A two-electron CdTe quantum dot in a magnetic field

Two electrons move in a continuous plane with ħω₀ = 1 meV of parabolic confinement and a perpendicular field of 0.9 T. CdTe is modelled by one band with m* = 0.096, dielectric constant 10.2 and |g*| = 1.6, taking 1 hartree = 27211.4 meV and μ_B = 0.057884 meV/T as exact. Is the ground state a singlet or a triplet?

Bounds on ε, on energies and on the fields at which levels change order are rounded outwards (lower ones down, upper ones up). Percentages come from the printed bounds.

In meV, ½ħω_c = 0.057884 × 0.9/0.096 = 0.542663, ħω = √(1² + 0.542663²) = 1.13775, and the effective hartree is 27211.4 × 0.096/10.2² = 25.1086. So the relative motion is p² + r²/4 + λ/r with λ = √(25.1086/1.13775) = 4.69773. If λ/r raises its lowest level of angular momentum m by ε, the energy is 1.13775(2 + m + ε) − 0.542663m, less 1.6 × 0.057884 × 0.9 = 0.083353 for the triplets of odd m. Only m ≥ 0 can win.

In the free state, Bazley gives ε ≥ min(λ/⟨r⟩, 2), and first order ε ≤ λ⟨r⟩/(2m + 1). The tangent 1/r ≥ 3/2a − r²/2a³ leaves an oscillator.
m | ⟨r⟩ | Bazley | a | tangent | first order
0 | √(π/2) | 2.000 | 2.2 | 3.2030 + 1(√0.1176 − 1), so 2.545 | 5.888
1 | (3/2)√(π/2) | 2.000 | 2.5 | 2.8186 + 2(√0.3987 − 1), so 2.081 | 2.944
2 | (15/8)√(π/2) | 1.999 | 2.8 | 2.5166 + 3(√0.5720 − 1), so 1.785 | 2.208

Now let f be that state times n powers of r. Rayleigh–Ritz gives upper bounds, and the inner projection λ/r ≥ λ|g⟩⟨g|r|g⟩⁻¹⟨g|, on the functions g = (free Hamiltonian − energy)f, gives lower ones.
m | at λ = 0 | simple bounds | n = 8
0 | 2.276 | [5.171, 8.975] | [5.90436, 5.90437]
1 | 2.787 | [5.154, 6.137] | [5.55578, 5.55579]
2 | 3.466 | [5.740, 5.978] | [5.74443, 5.74444]
The tangent at a = 3.1 puts m = 3 above 5.778 even with the Zeeman term, and rises by about 0.40 for each further m. So the ground state is the m = 1 triplet, with the m = 2 singlet 0.18864 to 0.18866 meV higher. Of the listed m, the simple bounds would leave m = 0, 1 and 2 open.

The first five m have these energies at other fields, where a higher m may lie lower.
B (T) | ħω | λ | m = 0 | m = 1 | m = 2 | m = 3 | m = 4
0 | √(1 + 0²) = 1.000 | 5.011 | [5.337, 5.338] | [5.570, 5.571] | [6.124, 6.125] | [6.839, 6.840] | [7.641, 7.642]
0.225 | √(1 + 0.1357²) = 1.009 | 4.988 | [5.375, 5.376] | [5.455, 5.456] | [5.900, 5.901] | [6.466, 6.467] | [7.161, 7.162]
0.45 | √(1 + 0.2713²) = 1.036 | 4.923 | [5.487, 5.488] | [5.419, 5.420] | [5.767, 5.768] | [6.199, 6.200] | [6.803, 6.804]
1.35 | √(1 + 0.81399²) = 1.2894 | 4.413 | [6.514, 6.515] | [5.903, 5.904] | [5.968, 5.969] | [5.983, 5.984] | [6.353, 6.354]
1.8 | √(1 + 1.0853²) = 1.4758 | 4.125 | [7.246, 7.247] | [6.387, 6.388] | [6.355, 6.356] | [6.214, 6.215] | [6.522, 6.523]
2.7 | √(1 + 1.628²) = 1.911 | 3.625 | [8.894, 8.895] | [7.570, 7.571] | [7.399, 7.400] | [7.004, 7.005] | [7.247, 7.248]

These selected pairs of levels provably change order:
m | n | between (T) | width/upper end | time
0 and 1 | 2 | not resolved | – | –
0 and 1 | 3 | 0.331 and 0.353 | 6.2% | 0.27 s
0 and 1 | 4 | 0.34512 and 0.34518 | 0.017% | 0.23 s
0 and 1 | 6 | 0.34514 and 0.34515 | 0.0029% | 0.20 s
1 and 3 | 8 | 1.48426 and 1.48427 | 0.00067% | 0.22 s
1 and 2 | 8 | 1.63941 and 1.63942 | 0.00061% | 0.24 s